Which orbitals give the best lower bound from a few operators: one F–F σ bond of F₂ at 2.45 Å

F₂, with its nuclei 2.45 Å apart along z. We keep 2 electrons in 2 localized RHF/cc-pVTZ orbitals, and freeze the other 16. Filled in the mean field: 1 = σ(F1–F2). Empty: 2 = σ*(F1–F2).

Let a_p and b_p remove an up and a down electron from orbital p, and E_pq = a_p†a_q + b_p†b_q. Then H = Σ h_pq E_pq + ½ Σ (pq|rs) (E_pq E_rs − δ_qr E_ps) is defined by these rounded integrals, with h_pq = h_qp and (pq|rs) = (qp|rs) = (rs|pq). Any others are set to zero. That can drop small repulsion integrals. With that and the rounding, this H is only a model of the active space. Energies are in millihartree.
h11 = −1063, h22 = −1015
(11|11) = 532, (11|22) = 556, (22|22) = 591
(12|12) = 317

E₀ is the lowest energy of this finite-basis H for N↑ = 1 up and N↓ = 1 down electrons. Write u_p = a_p†a_p and d_p = b_p†b_p for the occupations. ⟨H⟩ is linear in the moments, the expectation values of normal-ordered products, which make up the reduced density matrices (RDMs). As H is real, we can take the state to be real, so that a product and its adjoint have the same moment. We also average every state over exchanging up and down, so that ⟨d1⟩ = ⟨u1⟩ and so on. Minimizing ⟨H⟩ over all values of the moments that meet a chosen set of necessary conditions is a semidefinite program, and gives a lower bound (the variational 2-RDM method, or bootstrap).

The N-representability conditions that we impose are:
- Sum rules: ⟨(N↑ − 1)X⟩ = ⟨(N↓ − 1)X⟩ = 0, where X is 1, a_p†a_q or b_p†b_q.
- Box bounds: a product of occupations has a moment between 0 and 1, and any other moment is within ±0.5.
- ⟨A†A⟩ ≥ 0 for each single operator A that is a product of one or two creators or annihilators.
- The square O†O has ⟨O†O⟩ ≥ 0 for every real combination O of the operators in a chosen basis, so that their moment matrix ⟨A†B⟩ is positive semidefinite. It has a block for each way of changing N↑ and N↓, up to exchanging them: a†a (with b†b and 1), a†b, aa, ba, a†a†, a†b†, a and a†. Complete blocks give the P (pair), Q (hole pair) and G (particle–hole) conditions. With only two electrons, P alone would already be exact.

This H is small enough to diagonalize, so we do that first. To make a trial state, we take the main kets of the exact lowest state, and optimize and round their amplitudes. This trial state, which we don't normalize, gives an upper bound. In its kets, pq creates the singlet pair a_p†b_q† + a_q†b_p†, and pp creates a_p†b_p†.
ψ = 10|11⟩ − 8|22⟩
Its energy is U ≈ −1842.780, and its correlation energy, counted from its first ket, is 249. The orbitals hold 1.22 and 0.78 electrons. By the gap we mean U minus the lower bound, and by a gain or loss a rise or fall of the lower bound. We also solve with complete blocks beforehand, and use that bound and E₀ to judge our progress and decide when to stop.

We start with an empty basis. The bound is then −2228.

A complete block is the same condition in any orbitals, but a few operators are not, and nor are the box bounds. We add up to 16 operators in these orbitals, and then start again in atom-centred orbitals that span the same space. To set that budget, we made a first run in each set of orbitals, not shown here. Each could go past 16 operators while its gap was still large, but had to stop once it had 28 or more. They added 6 and 4 respectively. We took the smallest number, but at least 16. At each step we look for single operators or small groups that would rule out the current minimizer, and shortlist them, mainly by cheap estimates that use ψ. We try each candidate by solving again, and keep the one that raises the bound most per operator. Those that we show or work through are picked afterwards: the winner, and a sample that favours large gains and violations. Choices are made before rounding, and ties or very near ties are broken arbitrarily. Gains, losses and computed bounds follow from the rounded gaps, so a very small gain or loss shows as zero. Moments, matrix entries, weights and other diagnostics are each rounded from unrounded values, so they can disagree in the last digits, or show as zero when small. Numbers are computed in floating point unless they are called proved. Proved bounds are rounded outwards, and the windows between them come from the printed numbers, as do percentages. By the minimizer we mean the optimal moments, taken near their analytic centre if they aren't unique.

The dual solution is a certificate: it writes ⟨H⟩ as the bound plus nonnegative terms, such as weighted squares. A term's slack is its value in ψ, so the slacks add up to the gap and show where the bound, or ψ, falls short. In a tight certificate, an operator's square can therefore have a large weight only if the operator nearly annihilates ψ. A certificate's split into squares isn't unique, so squares that we quote in different places can come from different splits.

Step 1. The gap is 385. We try 12 candidates, and show 7.
Terms with most slack, taking at most one from each block: 634(0.5 + ⟨a1†b2†b1a2⟩) has 317.
(a) The minimizer has ⟨a1†b2†b1a2⟩ = −0.5 (0.00 in ψ; coefficient 634 in ⟨H⟩, counting every term with this moment) and ⟨u1d2⟩ = 0. For O = b2a1 + b1a2,
⟨O†O⟩ = 2⟨u1d2⟩ + 2⟨a1†b2†b1a2⟩ = 0.00 − 1.00 = −1.00, against 0 in ψ.
Adding b2a1 and b1a2 would constrain ⟨a1†b2†b1a2⟩, whose box-bound term has slack 317. They gain 72.
(b) The minimizer has ⟨u2d2⟩ = 0 (0.39 in ψ), ⟨u1d1⟩ = 1 and ⟨a1†b1†b2a2⟩ = −0.5. For O = b2a2 + 0.4 b1a1,
⟨O†O⟩ = ⟨u2d2⟩ + 0.16⟨u1d1⟩ + 0.8⟨a1†b1†b2a2⟩ = 0.00 + 0.16 − 0.40 = −0.24, against 0.10 in ψ.
Adding b1a1 and b2a2 would constrain ⟨a1†b1†b2a2⟩, whose box-bound term has slack 8. They gain 68.
(c) The minimizer has ⟨u1⟩ = 1 (0.61 in ψ) and ⟨u2⟩ = 0. For O = a1†b2† + a2†b1†,
⟨O†O⟩ = 2[1 − ⟨u1⟩ − ⟨u2⟩ + ⟨u1d2⟩] + 2⟨a1†b2†b1a2⟩ = 0.00 − 1.00 = −1.00, against 0 in ψ.
Adding a1†b2† and a2†b1† would constrain ⟨a1†b2†b1a2⟩, whose box-bound term has slack 317. They gain 72.
Gains from other candidates: a1†a2, a2†a1 and b1†b2 → 218; a1†a2, a2†a1, b1†b2 and b2†b1 → 381; a1†b1 and a2†b2 → 72; a1†b2 and a2†b1 → 68.
We keep a1†a2, a2†a1, b1†b2 and b2†b1. To see why b1†b2 and a2†a1 go together, note that b1†b2|22⟩ = a2†a1|11⟩. These kets have amplitudes −8 and 10 in ψ, so they cancel in b1†b2 + 0.8 a2†a1. Its square averages to 0 in ψ, against 0.39 for b1†b2 alone. The new certificate has a2†a1 in the square of b1†b2 + 0.98 a1†a2 + 0.8 a2†a1 + 0.78 b2†b1, with weight 199, and its cross terms with a2†a1 supply 247 of the coefficient 634 of ⟨a1†b2†b1a2⟩ in ⟨H⟩.

Step 2. The gap is 4.29. We try 3 candidates.
(a) The minimizer has ⟨u1d2⟩ = 0.39 (0.00 in ψ), ⟨u1⟩ = 0.61, ⟨u2⟩ = 0.39 and ⟨a1†b1†b2a2⟩ = −0.49. For O = a1†b2 − 0.8 a2†b1,
⟨O†O⟩ = [⟨u2⟩ − ⟨u1d2⟩] + 0.64[⟨u1⟩ − ⟨u1d2⟩] + 1.6⟨a1†b1†b2a2⟩ = 0.00 + 0.14 − 0.78 = −0.64, against 0 in ψ.
Adding a1†b2 and a2†b1 gains 4.23.
(b) The minimizer has ⟨u2d2⟩ = 0 (0.39 in ψ) and ⟨u1d1⟩ = 0.22 (0.61 in ψ). For O = b2a2 + 0.8 b1a1,
⟨O†O⟩ = ⟨u2d2⟩ + 0.64⟨u1d1⟩ + 1.6⟨a1†b1†b2a2⟩ = 0.00 + 0.14 − 0.78 = −0.64, against 0 in ψ.
Adding b1a1 and b2a2 gains 4.23.
Gains from other candidates: a1†b1† and a2†b2† → 4.23.
We keep a1†b2 and a2†b1. Note that a1†b2|22⟩ = −a2†b1|11⟩. These kets have amplitudes −8 and 10 in ψ, so they cancel in a1†b2 − 0.8 a2†b1. Its square averages to 0 in ψ, against 0.39 for a1†b2 alone. The new certificate has a2†b1 in the square of a1†b2 − 0.78 a2†b1, with weight 11.

With 6 operators added, the bound is −1842.836 and the gap is 0.056. We stop here, because little is left to gain in this way.

For a proof in whole numbers, we take the conditions that we chose, and leave out operators or split blocks wherever that loses little. We then search for whole numbers near their sum-of-squares certificate for 2⟨H⟩, by lattice reduction and simulated annealing. Each Gram matrix Z below is given by its lower triangle. It is positive semidefinite, since in Gaussian elimination every pivot is positive, and so Σ Z_AB ⟨A†B⟩ ≥ 0.

b1†b2: 418
a1†a2: 392 371
a2†a1: 327 307 256
b2†b1: 309 292 242 230
Pivots: 418, 3.4, 0.15, 0.11

a1†b2: 19
a2†b1: −15 12
Pivots: 19, 0.16

Sum rules: (N↑ − 1)(−3686 − 29088 u1 + 1064 d1 + 1182 d2)
Subtract the averages of all these from 2⟨H⟩. For example, these coefficients of 2⟨H⟩ split as follows:
⟨u1⟩: −4252 = 486 (a†a) + 12 (a†b) − 4750 (sum rules)
⟨u2⟩: −4060 = 789 (a†a) + 19 (a†b) − 4868 (sum rules)
⟨u1u2⟩: 956 = −1275 (a†a) − 29088 (sum rules) + 31319 (remainder)
⟨u1d1⟩: 1064 = 1064 (sum rules)
⟨u1d2⟩: 2224 = −31 (a†b) + 2246 (sum rules) + 9 (remainder)
⟨a1†b2†b1a2⟩: 1268 = 1268 (a†a)
⟨a1†b1†b2a2⟩: 1268 = 1238 (a†a) + 30 (a†b)
⟨u2d2⟩: 1182 = 1182 (sum rules)
The remainder is −3686 + 31319⟨u1u2⟩ + 9⟨u1d2⟩, which by the box bounds is at least −3686.
So E₀ ≥ −3686/2. The computed bound was −1842.836, so this shorter proof gives up 0.164.

With the trial state, we have proved −1843.000 ≤ E₀ ≤ −1842.780, a window of 0.220, or 0.088% of ψ's correlation energy. Our earlier diagonalization gave E₀ ≈ −1842.836, so the lower bound is off by 0.164 and the upper by 0.056.

Now take atom-centred orbitals. In terms of the first set of orbitals χ, they are:
1 = p(F1→F2) ≈ 0.71χ1 + 0.71χ2
2 = p(F2→F1) ≈ 0.71χ1 − 0.71χ2
The integrals are rounded afresh, so E₀ may change a little:
h11 = −1039, h22 = −1039, h12 = −24
(11|11) = 876, (11|22) = 242, (22|22) = 876
(12|12) = 3
(11|12) = −15, (22|12) = −15

As before, we first diagonalize H, solve with complete blocks, and make a trial state:
ψ = 50|12⟩ + 6|11⟩ + 6|22⟩
Its energy is U ≈ −1842.454, and its correlation energy, counted from the determinant of its most occupied natural orbitals, is 248. The orbitals hold 1.00 and 1.00 electrons.

With the same starting basis, the bound is −1920.0.

Step 1. The gap is 77.5. We try 22 candidates, and show 11.
Terms with most slack: 156(0.5 − ⟨a1†a2⟩) has 60.
(a) The minimizer has ⟨a1†b1†b2a2⟩ = −0.5 (0.01 in ψ; coefficient 6 in ⟨H⟩), ⟨u1⟩ = 0.5, ⟨u2⟩ = 0.5 and ⟨u1d2⟩ = 0.5. For O = a1†b2 − a2†b1,
⟨O†O⟩ = [⟨u2⟩ − ⟨u1d2⟩] + [⟨u1⟩ − ⟨u1d2⟩] + 2⟨a1†b1†b2a2⟩ = 0.00 + 0.00 − 1.00 = −1.00, against 0.03 in ψ.
Adding a1†b2 and a2†b1 would constrain ⟨a1†b1†b2a2⟩, whose box-bound term has slack 3. They gain 3.0. The new minimizer satisfies this square mainly by moving ⟨a1†b1†b2a2⟩ from −0.5 to 0.
(b) The minimizer has ⟨a1†a2⟩ = 0.5 (0.12 in ψ; coefficient −96 in ⟨H⟩) and ⟨u1u2⟩ = 0. For O = a1†a2 + b2†b1 − 0.7,
⟨O†O⟩ = [⟨u2⟩ − ⟨u1u2⟩] + [⟨u1⟩ − ⟨u1u2⟩] + 0.49 + 2⟨a1†b1†b2a2⟩ − 2.8⟨a1†a2⟩ = 0.50 + 0.50 + 0.49 − 1.00 − 1.40 = −0.91, against 1.2 in ψ.
Adding the constant, a1†a2 and b2†b1 would constrain ⟨a1†a2⟩ and ⟨a1†b1†b2a2⟩, whose box-bound terms have slack 60 + 3 = 63. They gain 3.0. The new minimizer satisfies this square mainly by moving ⟨a1†b1†b2a2⟩ from −0.5 to 0.
(c) For O = a2†a1 + b1†b2 − 0.7,
⟨O†O⟩ = [⟨u1⟩ − ⟨u1u2⟩] + [⟨u2⟩ − ⟨u1u2⟩] + 0.49 + 2⟨a1†b1†b2a2⟩ − 2.8⟨a1†a2⟩ = 0.50 + 0.50 + 0.49 − 1.00 − 1.40 = −0.91, against 1.2 in ψ.
Adding the constant, a2†a1 and b1†b2 would constrain ⟨a1†a2⟩ and ⟨a1†b1†b2a2⟩, whose box-bound terms have slack 60 + 3 = 63. They gain 3.0. The new minimizer satisfies this square mainly by moving ⟨a1†b1†b2a2⟩ from −0.5 to 0.
Gains from other candidates: a1†b1, a1†b2 and a2†b1 → 71.5; a1†b2, a2†b1 and a2†b2 → 71.5; a1†b2 and a2†b2 → 0.0; b1a1, b2a1 and b2a2 → 71.5; b1a1, b1a2 and b2a2 → 71.5; b1a1 and b2a2 → 3.0; a1†b1†, a1†b2† and a2†b2† → 71.5; a1†b1†, a2†b1† and a2†b2† → 71.5.
We keep a1†b1, a1†b2 and a2†b1. Note that a1†b2|22⟩ = a1†b1|12⟩. These kets have amplitudes 6 and 50 in ψ, so they cancel in a1†b2 − 0.12 a1†b1. Its square averages to 0 in ψ, against 0.0071 for a1†b2 alone. The new certificate has a1†b1 in the square of a1†b2 − a2†b1 − 0.24 a1†b1, with weight 323.

In tables, O combines the new operators, and perhaps some already in the basis, so that its square has a negative average at the minimizer.

Step 2. The gap is 5.96. We try 12 candidates, and show 8.
The off-diagonal moments that lower the minimizer's energy most, relative to ψ, are ⟨a1†b2†b1a2⟩ = −0.5 (0.49 in ψ; coefficient 6 in ⟨H⟩).
add | O | ⟨O†O⟩ | in ψ | gain
u1, a1†a2, b1†b2 | a1†a2 + b1†b2 − 0.3 u1 | −0.062 | 1.9 | 0.19
a1†a2, d1, b1†b2 | a1†a2 + b1†b2 − 0.3 d1 | −0.062 | 1.9 | 0.19
a2†b2 | a1†b2 − 0.8 a1†b1 + 0.8 a2†b2 | −0.19 | 1.1 | 5.96
b1a1, b2a1, b1a2 | b1a1 − 0.8 b2a1 − 0.8 b1a2 | −0.19 | 1.1 | 4.67
b2a1, b1a2 | b2a1 + b1a2 | −0.014 | 2.0 | 0.05
b2a1, b1a2, b2a2 | b2a2 − 0.8 b2a1 − 0.8 b1a2 | −0.19 | 1.1 | 4.67
a1†b1†, a1†b2†, a2†b1† | a1†b1† + 0.8 a1†b2† + 0.8 a2†b1† | −0.19 | 1.1 | 4.67
a1†b2†, a2†b1†, a2†b2† | a2†b2† + 0.8 a1†b2† + 0.8 a2†b1† | −0.19 | 1.1 | 4.67
We keep a2†b2, which flips the spin in p(F2→F1). Note that a1†b2|22⟩ = −a2†b2|12⟩. These kets have amplitudes 6 and 50 in ψ, so they cancel in a1†b2 + 0.12 a2†b2. Its square averages to 0 in ψ, against 0.0071 for a1†b2 alone. The new certificate has a2†b2 in the square of a1†b2 − a2†b1 + 0.17 a2†b2 − 0.08 a1†b1, with weight 236, and its cross terms with a2†b2 supply all of the coefficient 6 of ⟨a1†b2†b1a2⟩ in ⟨H⟩.

With 4 operators added, the bound is −1842.455 and the gap is 0.001. We stop here, because little is left to gain in this way.

For a proof in whole numbers, we take the conditions that we chose, and leave out operators or split blocks wherever that loses little. We then search for whole numbers near their sum-of-squares certificate for 40⟨H⟩, by lattice reduction and simulated annealing, having found nothing good enough for 20⟨H⟩. Each Gram matrix Z below is given by its lower triangle. It is positive semidefinite, since in Gaussian elimination every pivot is positive, and so Σ Z_AB ⟨A†B⟩ ≥ 0.

a1†b2: 25619
a2†b1: −120 25619
a2†b2: 1549 −1626 276
a1†b1: −1571 1494 −120 242
Pivots: 25619, 25618, 80, 0.06

Sum rules: (N↑ − 1)(−73699 − 3091 u1 + 35282 d1 − 2554 b1†b2 + 35316 d2)
Subtract the averages of all these from 40⟨H⟩. For example, these coefficients of 40⟨H⟩ split as follows:
⟨u1⟩: −83120 = 25861 (a†b) − 108981 (sum rules)
⟨a1†a2⟩: −3840 = −6394 (a†b) + 2554 (sum rules)
⟨d1a1†a2⟩: −2400 = 154 (a†b) − 2554 (sum rules)
⟨a1†b2†b1a2⟩: 240 = 240 (a†b)
⟨a1†b1†b2a2⟩: 240 = 240 (a†b)
⟨d2a1†a2⟩: −2400 = 154 (a†b) − 2554 (sum rules)
The remainder is −73699 + 22211⟨u1u2⟩, which by the box bounds is at least −73699.
So E₀ ≥ −73699/40. The computed bound was −1842.455, so this shorter proof gives up 0.020.

With the trial state, we have proved −1842.475 ≤ E₀ ≤ −1842.454, a window of 0.021, or 0.008% of ψ's correlation energy. Our earlier diagonalization gave E₀ ≈ −1842.455, so the lower bound is off by 0.020 and the upper by 0.001.

Each set of orbitals has its own trial state, and complete blocks would leave them gaps of 0.056 and 0.001. So to compare them, we give how far each gap is above that:
operators added, at most | localized orbitals | atom-centred orbitals
0 | 385 | 77.5
1 | 385 | 77.5
2 | 385 | 77.5
4 | 4.23 | 0.000
5 | 4.23 | 0.000
6 | 0.000 | 0.000
The search in atom-centred orbitals stopped at 4 operators, so its column can't improve beyond that.